Moments of a positive wave function for a sextic potential in two dimensions

(a) A particle in two dimensions has H = −∇² + V with V = r⁶ + r⁴ − 2r² (ħ²/2m = 1). E₀ is its lowest energy with angular momentum ℓ = 2. Enclose E₀ by the method of Handy and Bessis, with no trial state.
(b) As in (a), with V = r⁶ + 2r⁴ − 2r².
(c) As in (a), with V = r⁶ + 4r⁴ − 2r².

Bounds are rounded outwards (lower ones down, upper ones up). Gaps and percentages come from the rounded numbers as printed.

(a) Writing ψ = r²e^(2iθ)f(r) makes f a radial function in 6 dimensions, with ∇²f = f″ + 5f′/r and weight r⁵.

The lowest eigenfunction f is positive, so μₙ = (r²ⁿ e^(−r⁴/4 − r²/4), f) are moments of a positive measure; set μ₀ = 1. Moving H onto the test function gives Eμₙ = (H(r²ⁿ e^(−r⁴/4 − r²/4)), f), which fixes each next moment.

Eμ₀ = 3μ₀ + 23μ₁/4 gives μ₁ = (4E − 12)/23. Now μ₁ ≥ 0, that is E ≥ 3.

Eμ₁ = −12μ₀ + 5μ₁ + 39μ₂/4 gives μ₂ = (16E² − 128E + 1344)/897. By Cauchy–Schwarz, μ₀μ₂ − μ₁² ≥ 0, that is −16E² + 50E + 1581 ≥ 0. Its real zeros are near −8.50 and 11.625. It is negative for E ≥ 11.7, so E₀ < 11.7.

Eμ₂ = −32μ₁ + 7μ₂ + 55μ₃/4 gives μ₃ = (64E³ − 960E² + 28928E − 97536)/49335. By Cauchy–Schwarz, μ₁μ₃ − μ₂² ≥ 0, that is −16E⁴ + 178E³ + 6623E² − 38400E − 209772 ≥ 0. Its real zeros are near −17.6, −3.56, 8.924 and 23.4. It is negative on [3, 8.9], so E₀ > 8.9.

So 8.90 ≤ E₀ ≤ 11.70, a gap of 26% of the height above the bottom of the well (10.8). Numerically (uncertified) E₀ ≈ 10.148. On the same scale the lower bounds 3.00 and 8.90 miss it by 66% and 12%, and the upper by 14%.

(b) The lowest eigenfunction f is positive, so μₙ = (r²ⁿ e^(−r⁴/4 − r²/2), f) are moments of a positive measure; set μ₀ = 1. Moving H onto the test function gives Eμₙ = (H(r²ⁿ e^(−r⁴/4 − r²/2)), f), which fixes each next moment.

Eμ₀ = 6μ₀ + 5μ₁ gives μ₁ = (E − 6)/5. Now μ₁ ≥ 0, that is E ≥ 6.

Eμ₁ = −12μ₀ + 10μ₁ + 9μ₂ gives μ₂ = (E² − 16E + 120)/45. By Cauchy–Schwarz, μ₀μ₂ − μ₁² ≥ 0, that is −E² + 7E + 69 ≥ 0. Its real zeros are near −5.51 and 12.5139. It is negative for E ≥ 12.52, so E₀ < 12.52.

Eμ₂ = −32μ₁ + 14μ₂ + 13μ₃ gives μ₃ = (E³ − 30E² + 632E − 3408)/585. By Cauchy–Schwarz, μ₁μ₃ − μ₂² ≥ 0, that is −E⁴ + 23E³ + 215E² − 3720E − 792 ≥ 0. Its real zeros are near −13.4, −0.210, 10.9316 and 25.7. It is negative on [6, 10.93], so E₀ > 10.93.

So 10.93 ≤ E₀ ≤ 12.52, a gap of 13% of the height above the bottom of the well (12.0). Numerically (uncertified) E₀ ≈ 11.560. On the same scale the lower bounds 6.00 and 10.93 miss it by 46% and 5.3%, and the upper by 8.0%.

(c) The lowest eigenfunction f is positive, so μₙ = (r²ⁿ e^(−r⁴/4 − r²), f) are moments of a positive measure; set μ₀ = 1. Moving H onto the test function gives Eμₙ = (H(r²ⁿ e^(−r⁴/4 − r²)), f), which fixes each next moment.

Eμ₀ = 12μ₀ + 2μ₁ gives μ₁ = (E − 12)/2. Now μ₁ ≥ 0, that is E ≥ 12.

Eμ₁ = −12μ₀ + 20μ₁ + 6μ₂ gives μ₂ = (E² − 32E + 264)/12. By Cauchy–Schwarz, μ₀μ₂ − μ₁² ≥ 0, that is −E² + 20E − 84 ≥ 0. Its real zeros are near 6.00 and 14.0000. It is negative for E ≥ 14.01, so E₀ < 14.01.

Eμ₂ = −32μ₁ + 28μ₂ + 10μ₃ gives μ₃ = (E³ − 60E² + 1352E − 9696)/120. By Cauchy–Schwarz, μ₁μ₃ − μ₂² ≥ 0, that is −E⁴ + 52E³ − 772E² + 3360E + 288 ≥ 0. Its real zeros are near −0.0841, 8.28, 13.77695 and 30.0. It is negative on [12, 13.776], so E₀ > 13.776.

Eμ₃ = −60μ₂ + 36μ₃ + 14μ₄ gives μ₄ = (E⁴ − 96E³ + 4112E² − 77568E + 507456)/1680. By Cauchy–Schwarz, μ₂μ₄ − μ₃² ≥ 0, that is −E⁶ + 100E⁵ − 3444E⁴ + 49472E³ − 281984E² − 28416E + 5877504 ≥ 0. Its real zeros are near −3.46, 13.86018, 30.4 and 44.0. It is negative on [13.861, 14.01], so E₀ < 13.861.

So 13.776 ≤ E₀ ≤ 13.861, a gap of 0.60% of the height above the bottom of the well (14.1). Numerically (uncertified) E₀ ≈ 13.8362. On the same scale the lower bounds 12.000 and 13.776 miss it by 13% and 0.43%, and the upper bounds 14.010 and 13.861 by 1.2% and 0.18%.